Is FCP linear or bent?

Let ρ be the departure of the F–C–P angle of FCP from 180°, in radians, and model the bend as motion in a whole plane with radius ρ. In cm⁻¹,

H = −3.59∇² + V, V = 9965ρ² + 704ρ⁴.

V was fitted to CCSD(T)/def2-TZVPP energies along a relaxed scan to ρ = 0.8 (rms error under 0.5 cm⁻¹), and K = 3.59 comes from the mass-weighted length of that path's inner part; the rounded numbers define H. Its levels E(n, ℓ) have n radial nodes and angular momentum ℓ. Bound γ = 1 − 4[E(0,1) − E(0,0)]/[E(1,0) − E(0,0)], which is −1 for a harmonic linear molecule and +1 for a rigidly bent one. All claims are about this model, not about experiment.

Bounds, including derived ones, are rounded outwards (lower ones down, upper ones up). Slacks come from the printed numbers.

V is lowest at 180°, with harmonic quantum 2√(3.59·9965) = 378.3. Put t = ρ². The uncertainty relation in sector ℓ is ⟨−∇²⟩⟨t⟩ ≥ (ℓ + 1)², so a line under V(t) gives a bound. V exceeds its tangent at t = b by 704(t − b)². For ℓ = 0, b = 0.02 gives −0.282 + 2√(3.59·9993.16), so E(0,0) ≥ 378.53. For ℓ = 1, b = 0.04 gives −1.126 + 4√(3.59·10021.32), so E(0,1) ≥ 757.57. For ℓ = 2, b = 0.06 gives −2.534 + 6√(3.59·10049.48), so E(0,2) ≥ 1137.11.

From above, the radial function ρ^p exp(−kt) has ⟨tʲ⟩ = (p + 1)…(p + j)/(2k)ʲ and kinetic energy 2Kk(1 + ℓ²/p), or 2Kk at ℓ = 0. For ℓ = 0, p = 0 and k = 26.4 give kinetic energy 189.55200 and ⟨V⟩ = 188.73106 + 0.50505, so E(0,0) ≤ 378.7882. For ℓ = 1, p = 1 and k = 26.4 give kinetic energy 379.10400 and ⟨V⟩ = 377.46212 + 1.51515, so E(0,1) ≤ 758.0813. For ℓ = 2, p = 2 and k = 26.5 give kinetic energy 570.81000 and ⟨V⟩ = 564.05660 + 3.00748, so E(0,2) ≤ 1137.8741.

Barta's bound, the least local energy Hψ/ψ of a nodeless radial function, can follow the shape of V. The function exp(−27.1521t)(1 + 1.23t)^0.63 has local energy

(378.777 + 933.098t + 507.719t² + 791.245t³ + 1065.08t⁴)/(1 + 1.23t)²,

which dips to 378.7766 at t = 0 and 378.7775 at t = 0.038. The table gives its minimum, checked by Sturm's theorem, and each bound's slack, which is its distance to the opposite bound in the last row of the final table, relative to the zero-point energy 378.8.

ℓ | Barta's function | bound | slack | slack of the tangent | slack from above
0 | exp(−27.1521t)(1 + 1.23t)^0.63 | 378.776 | 0.0031% | 0.068% | 8.2×10⁻⁵%
1 | ρ exp(−27.6171t)(1 + 0.764t)^1.6 | 758.055 | 0.0065% | 0.13% | 0.00048%
2 | ρ² exp(−28.7324t)(1 + 0.407t)^5.7 | 1137.850 | 0.0060% | 0.20% | 0.00034%

E(1,0) has a node, so Barta's bound does not reach it. Write V = −6.623936 + 10101.576ρ² + 704(ρ² − 0.097)², and replace the square of R = ρ² − 0.097 by RPR ≤ R², where P projects on N states of the oscillator in front, as Bazley and Fox do. That lowers every level and leaves a finite matrix. With Ritz values from above, in N + 1 states:

N | E(0,0) | E(0,1) | E(0,2) | E(1,0) | γ | time
1 | [378.53, 378.79] | [757.58, 758.09] | [1137.12, 1137.88] | [1136.2, 1138.4] | [−1.005, −0.993] | 10 ms
2 | [378.78789, 378.78790] | [758.07950, 758.07952] | [1137.8728, 1137.8729] | [1137.3, 1138.4] | [−1.0002, −0.9972] | 10 ms
3 | [378.78789, 378.78790] | [758.07950, 758.07952] | [1137.8728, 1137.8729] | [1138.3755, 1138.3756] | [−0.997356, −0.997355] | 10 ms

So in this model FCP is close to the linear limit. E(1,0) − E(0,2), which is zero for an oscillator, lies in [0.50260, 0.50280]; first order in 704ρ⁴ gives 2·704·3.59/9965 = 0.507.

Gaps and ratios use the printed bounds unless stated. Intermediate decimals and uncertified values are each rounded from full precision. The verdict uses the row N = 3.